Two fermions and an impurity in a one-dimensional trap

Two identical fermions A of mass 4 and an atom B of mass 3 move on a continuous line, each in a harmonic trap with ħ = ω = 1. Pairs repel by gδ(x − x′), with g(AB) = 10. E is the second level of even parity of the internal motion, without the centre of mass's ½.

Bounds are rounded outwards (lower ones down, upper ones up). Gaps come from the printed numbers.

In mass-scaled coordinates this is a plane oscillator, where a pair of reduced mass μ makes a δ line of strength γ = g√μ: 10√(12/7) = 13.093 for AB. Each ordering fills a wedge of angle φ, with cos²φ = 2 × (12/7)/4² = 3/14 (62.425°) for AAB and cos²φ = (12/7) × (12/7)/3² = 16/49 (55.150°) for ABA. Free levels are 3, 5, 5, 7, 7, 7, 9, 9, …, and hard cores on all three pairs give 3 + 180°/62.425° in AAB, so 5 ≤ E ≤ 5.884.

In the free states with (3, 1) and (1, 3) quanta along and across AA, √π V = 2 × 13.093 × [[0.3518, −0.0090], [−0.0090, 0.5923]] ≈ [[9.212, −0.236], [−0.236, 15.510]], with eigenvalues 9.203 and 15.519, so first order estimates 5 + 9.203/√π = 10.192, beyond even the hard-core value.

Weinstein weakens each line by letting it act on only n Hermite modes. With G their free resolvent, each negative eigenvalue of 1/γ + G(ε) is a level lifted above ε. One mode for each line lifts this level by less than 0.01.

Rayleigh–Ritz with polynomials in each wedge's polar coordinates gives upper bounds. Gaps are relative to the shift from 5, about 0.804.
n | trial functions | lower | upper | gap | time
1 | hard cores | 5.00 | 5.89 | 111% | 40 ms
2 | hard cores | 5.33 | 5.89 | 70% | 50 ms
4 | 36 | 5.8041 | 5.8117 | 0.95% | 50 ms
8 | 78 | 5.8042638 | 5.8042675 | 0.00046% | 70 ms
16 | 170 | 5.80426706 | 5.80426739 | 4.1×10⁻⁵% | 0.11 s
So 5.80426706 ≤ E ≤ 5.80426739.

The same methods enclose the other low levels of this symmetry.
level | free | bounds (lower at n = 8) | all cores hard
lowest | 3 | [3.816904, 3.816905] | 1 + 180°/62.425° ≈ 3.883 in AAB
third | 5 | [6.653517, 6.653518] | 1 + 360°/62.425° ≈ 6.767 in AAB
fourth | 7 | [7.341494, 7.341496] | 1 + 360°/55.150° ≈ 7.528 in ABA
fifth | 7 | [7.793376, 7.793389] | 5 + 180°/62.425° ≈ 7.883 in AAB
sixth | 7 | [8.638659, 8.638663] | 3 + 360°/62.425° ≈ 8.767 in AAB

Scaling all couplings:
g(AB) | lower at n = 16 | upper
1 | 5.3853369 | 5.3853370
5 | 5.7320894 | 5.7320897
20 | 5.8430578 | 5.8430582
100 | 5.8752619 | 5.8752624